Bounds along a uniform stretch of B₃¹³⁺ (equilateral triangle)

Two electrons move in the continuum around fixed nuclei: B(1), B(2) and B(3) form an equilateral triangle of side R. In atomic units Ĥ = h₁ + h₂ + 1/r₁₂ + 75/R, with h = −∇²/2 − 5/r_B(1) − 5/r_B(2) − 5/r_B(3), and the last term of Ĥ is the Coulomb energy among the centres. A third electron is also added, with its own h and repulsions. The point group is D3h, with B(1) at (0.58, 0, 0)R, B(2) at (−0.29, 0.50, 0)R and B(3) at (−0.29, −0.50, 0)R. Enclose the lowest singlet, triplet, doublet and quartet at R = 0.4, 0.6 and 1, and the two-electron levels between those sizes.

Bounds are rounded outwards (lower ones down, upper ones up), with a²L rounded down and the tangents' coefficients up. Gaps come from the printed numbers.

Certified lower bounds on the lowest few levels of h are:

R | 1a₁′ | 1e′ | 1a₂″ | 2a₁′
0.4 | −42.951 | −27.876 | −20.517 | −16.543
0.6 | −33.111 | −25.684 | −17.387 | −14.112
1 | −23.873 | −21.981 | −13.343 | −12.787

The electrons' repulsion is positive, so filling those levels gives a lower bound, called bare. Bazley's bound restores part of the repulsion, by the Cauchy–Schwarz inequality 1/r₁₂ ≥ (Q r₁₂ Q)⁻¹ on a set Q of orbital pairs. Correlated Gaussians give the upper bound. If that lies below Bazley's bound ρ on the next level of the same symmetry (or a later one, if several are treated together), their residual, weighted by the inverse kinetic energy, gives a third lower bound (Temple and Lehmann). The lowest singlet has no node and so is totally symmetric, while for other spins the lower bounds are taken over every symmetry and Gaussians are tried in the likeliest. The leading configurations' weights are uncertified. These first tables omit the Coulomb energy among the centres, and give in brackets the gap to the upper bound as a share of the trial function's mean electron repulsion W.

R | lowest singlet found | W | bare | Bazley | ρ | best enclosure
0.4 | ¹A₁′ (1a₁′)² over 99% | 3.275 | −85.902 | −82.724 (6.0%) | −57.74 | [−82.5285420, −82.5285209] (0.00064%)
0.6 | ¹A₁′ (1a₁′)² over 99% | 2.412 | −66.222 | −63.832 (5.0%) | −48.87 | [−63.7116922, −63.7116598] (0.0013%)
1 | ¹A₁′ (1a₁′)² 96%, (1e′)² 3% | 1.418 | −47.746 | −46.220 (4.6%) | −41.64 | [−46.155020, −46.154850] (0.012%)

R | lowest triplet found | W | bare | Bazley | ρ | best enclosure
0.4 | ³E′ 1a₁′ 1e′ over 99% | 2.156 | −70.827 | −68.684 (2.3%) | −54.92 | [−68.635123, −68.634742] (0.018%)
0.6 | ³E′ 1a₁′ 1e′ over 99% | 1.674 | −58.795 | −57.128 (1.8%) | −45.12 | [−57.0972428, −57.0972098] (0.0020%)
1 | ³E′ 1a₁′ 1e′ over 99% | 1.075 | −45.854 | −44.777 (2.5%) | −34.8 | [−44.7496654, −44.7496355] (0.0028%)

R | lowest doublet found | W | bare | Bazley | ρ | best enclosure
0.4 | ²E′ | 8.038 | −113.778 | −105.862 (4.7%) | −93.22 | [−105.5189, −105.4880] (0.38%)
0.6 | ²E′ | 6.213 | −91.906 | −85.726 (4.2%) | −78.66 | [−85.5138, −85.4654] (0.78%)
1 | ²E′ | 3.764 | −69.727 | −65.658 (3.4%) | −63.47 | [−65.658, −65.530] (3.4%)

R | lowest quartet found | W | bare | Bazley | ρ | best enclosure
0.4 | ⁴A₂′ | 6.293 | −98.703 | −92.408 (2.0%) | −79.3 | [−92.3022, −92.2794] (0.36%)
0.6 | ⁴A₂′ | 4.918 | −84.479 | −79.560 (1.6%) | −67.8 | [−79.48170, −79.47966] (0.041%)
1 | ⁴A₂′ | 3.159 | −67.835 | −64.661 (1.6%) | −54.41 | [−64.611672, −64.610904] (0.024%)

R | triplet − singlet with Bazley's bounds | with the best
0.4 | [13.8445209, 14.089258] | [13.8933979, 13.8938000]
0.6 | [6.5836598, 6.7347902] | [6.6144170, 6.6144824]
1 | [1.377850, 1.4703645] | [1.4051846, 1.4053845]

Scaling lengths by R turns R²Ĥ into a kinetic energy plus R times a fixed potential, so for the total energy R²E is concave. At each size a, adding the centres' unrounded energy gives totals L ≤ E ≤ U. Chords of a²L bound R²E from below, and the trial function, of kinetic energy T, gives the tangent a²T + a(U − T)R from above. U is raised by 0.0001, which covers the rounding of T for R ≥ a/2.

a | singlet [L, U] | T | a²L | tangent | halfway to the next size
0.4 | [104.9714, 104.9716] | 31.5506 | 16.7954 | 5.0481 + 29.3684R | E(0.5) ∈ [77.7, 78.9]
0.6 | [61.2883, 61.2885] | 22.2319 | 22.0637 | 8.0035 + 23.4340R | E(0.8) ∈ [39.7, 41.8]
1 | [28.8449, 28.8453] | 19.4532 | 28.8449 | 19.4532 + 9.3921R | —

a | triplet [L, U] | T | a²L | tangent | halfway to the next size
0.4 | [118.8648, 118.8654] | 39.1192 | 19.0183 | 6.2591 + 31.8985R | E(0.5) ∈ [86.9, 88.7]
0.6 | [67.9027, 67.9029] | 30.0367 | 24.4449 | 10.8133 + 22.7198R | E(0.8) ∈ [42.7, 45.3]
1 | [30.2503, 30.2505] | 24.1574 | 30.2503 | 24.1574 + 6.0931R | —